Replacing an exponential by a rational function for a Gaussian well on the line

(a) A particle on the line has H = −d²/dx² + V with V = x²/4 − 12e^(−x²) (ħ²/2m = 1). E₀ is its lowest energy. Enclose E₀ using only rational arithmetic for the lower bound.
(b) As in (a), with V = x² − 12e^(−x²).
(c) As in (a), with V = 4x² − 12e^(−x²).

Bounds are rounded outwards (lower ones down, upper ones up). Gaps and percentages come from the rounded numbers as printed.

(a) The ground state has no node, so work among even states.

For real W(x), integrating ‖ψ′ + Wψ‖² by parts gives H = A†A + U, with A = d/dx + W and U = V + W′ − W² (W(0) = 0 leaves no boundary term). As A†A ≥ 0, E₀ ≥ inf U, and a number lies under U if the difference can be written with no negative term. Cutting the series of e^(x²) makes the well deeper, so V may be replaced by a rational function under it.

With V ≥ x²/4 − 12/(1 + x²) and W = 17x/(3(x² + 2)),
  W′ − W² = −34(10x² − 3)/(9(x² + 2)²)
  (x² + 1)(x² + 2)²(U + 147/16) = x⁸/4 + 167x⁶/16 − 265x⁴/144 + x²/18 + 1/12 = (x² − 1/3)²(x⁴/4 + 5x² + 3/4) + 269x⁶/48 + 103x⁴/144 ≥ 0
so E₀ ≥ −147/16 > −9.188.

With V ≥ x²/4 − 12/(1 + x² + x⁴/2) and W = 47x/(4(x² + 4)),
  W′ − W² = −47(51x² − 16)/(16(x² + 4)²)
  (x² + 4)²(x⁴ + 2x² + 2)(U + 145/16) = x¹⁰/4 + 185x⁸/16 − 811x⁶/16 + 87x⁴/2 + 363x²/8 = x²(x² − 5/2)²(x⁴/4 + 1596x²/125 + 363/50) + 89x⁸/2000 + 433x⁶/100 ≥ 0
so E₀ ≥ −145/16 > −9.063.

With V ≥ x²/4 − 12/(1 + x² + x⁴/2 + x⁶/6) and W = 121x/(10(x² + 4)),
  W′ − W² = −121(131x² − 40)/(100(x² + 4)²)
  (x² + 4)²(x⁶ + 3x⁴ + 6x² + 6)(U + 359/40) = x¹²/4 + 469x¹⁰/40 − 9657x⁸/200 + 561x⁶/50 + 7359x⁴/100 + 3987x²/50 = x²(x² − 5/2)²(x⁶/4 + 519x⁴/40 + 6011x²/400 + 4211/800) + 9579x⁴/1600 + 149893x²/3200 ≥ 0
so E₀ ≥ −359/40 = −8.975.

Upper bound. With the true V, ψ = e^(−ax²/2) has ⟨H⟩ = a/2 + 1/(8a) − 12(a/(a + 1))^(1/2), least near a = 2.80. For a = 14/5, E₀ ≤ 7/5 + 5/112 − 12(14/19)^(1/2) < −8.856.

So −8.975 ≤ E₀ ≤ −8.856, a gap of 8.6% of the kinetic energy (1.38). Numerically (uncertified) E₀ ≈ −8.8673. On the same scale the lower bounds −9.188, −9.063 and −8.975 miss it by 23%, 14% and 7.8%, and the upper by 0.82%.

(b) With V ≥ x² − 12/(1 + x²) and W = 6x/(x² + 2),
  W′ − W² = −6(7x² − 2)/(x² + 2)²
  (x² + 1)(x² + 2)²(U + 136/15) = x⁸ + 211x⁶/15 − 2x⁴/3 − 22x²/15 + 4/15 = (x² − 1/4)²(x⁴ + 32x²/3 + 64/15) + 39x⁶/10 + 27x⁴/80 ≥ 0
so E₀ ≥ −136/15 > −9.067.

With V ≥ x² − 12/(1 + x² + x⁴/2) and W = 191x/(15(x² + 4)),
  W′ − W² = −382(103x² − 30)/(225(x² + 4)²)
  (x² + 4)²(x⁴ + 2x² + 2)(U + 529/60) = x¹⁰ + 1129x⁸/60 − 23717x⁶/450 + 11231x⁴/450 + 3448x²/225 = x²(x² − 7/5)²(x⁴ + 1297x²/60 + 10327/1800) + (1/8)x²(x² − 404/75)² + 6787x²/15000 ≥ 0
so E₀ ≥ −529/60 > −8.817.

Upper bound. With the true V, ψ = e^(−ax²/2) has ⟨H⟩ = a/2 + 1/(2a) − 12(a/(a + 1))^(1/2), least near a = 2.96. For a = 3, E₀ ≤ 3/2 + 1/6 − 12(3/4)^(1/2) = 5/3 − 6√3 < −8.725.

So −8.817 ≤ E₀ ≤ −8.725, a gap of 6.3% of the kinetic energy (1.47). Numerically (uncertified) E₀ ≈ −8.7347. On the same scale the lower bounds −9.067 and −8.817 miss it by 23% and 5.6%, and the upper by 0.66%.

(c) With V ≥ 4x² − 12/(1 + x²) and W = 141x/(10(x² + 4)),
  W′ − W² = −141(151x² − 40)/(100(x² + 4)²)
  (x² + 1)(x² + 4)²(U + 17/2) = 4x⁸ + 89x⁶/2 − 5241x⁴/100 + 1549x²/100 + 2/5 = (x² − 3/5)²(4x⁴ + 5047x²/108 + 10/9) + 1387x⁶/540 + 67x⁴/60 ≥ 0
so E₀ ≥ −17/2 = −8.5.

With V ≥ 4x² − 12/(1 + x² + x⁴/2) and W = 59x/(4(x² + 4)),
  W′ − W² = −59(63x² − 16)/(16(x² + 4)²)
  (x² + 4)²(x⁴ + 2x² + 2)(U + 25/3) = 4x¹⁰ + 145x⁸/3 − 623x⁶/48 + 1097x⁴/24 − 85x²/8 + 2/3 = (x² − 1/8)²[(x² − 1)²(4x² + 128/3) + 44x⁴/3 + 645x²/8] + 67x⁴/32 + 27x²/512 ≥ 0
so E₀ ≥ −25/3 > −8.3334.

Upper bound. With the true V, ψ = e^(−ax²/2) has ⟨H⟩ = a/2 + 2/a − 12(a/(a + 1))^(1/2), least near a = 3.50. For a = 7/2, E₀ ≤ 7/4 + 4/7 − 12(7/9)^(1/2) = 65/28 − 4√7 < −8.2615.

So −8.3334 ≤ E₀ ≤ −8.2615, a gap of 4.1% of the kinetic energy (1.74). Numerically (uncertified) E₀ ≈ −8.26585. On the same scale the lower bounds −8.5000 and −8.3334 miss it by 13% and 3.9%, and the upper by 0.25%.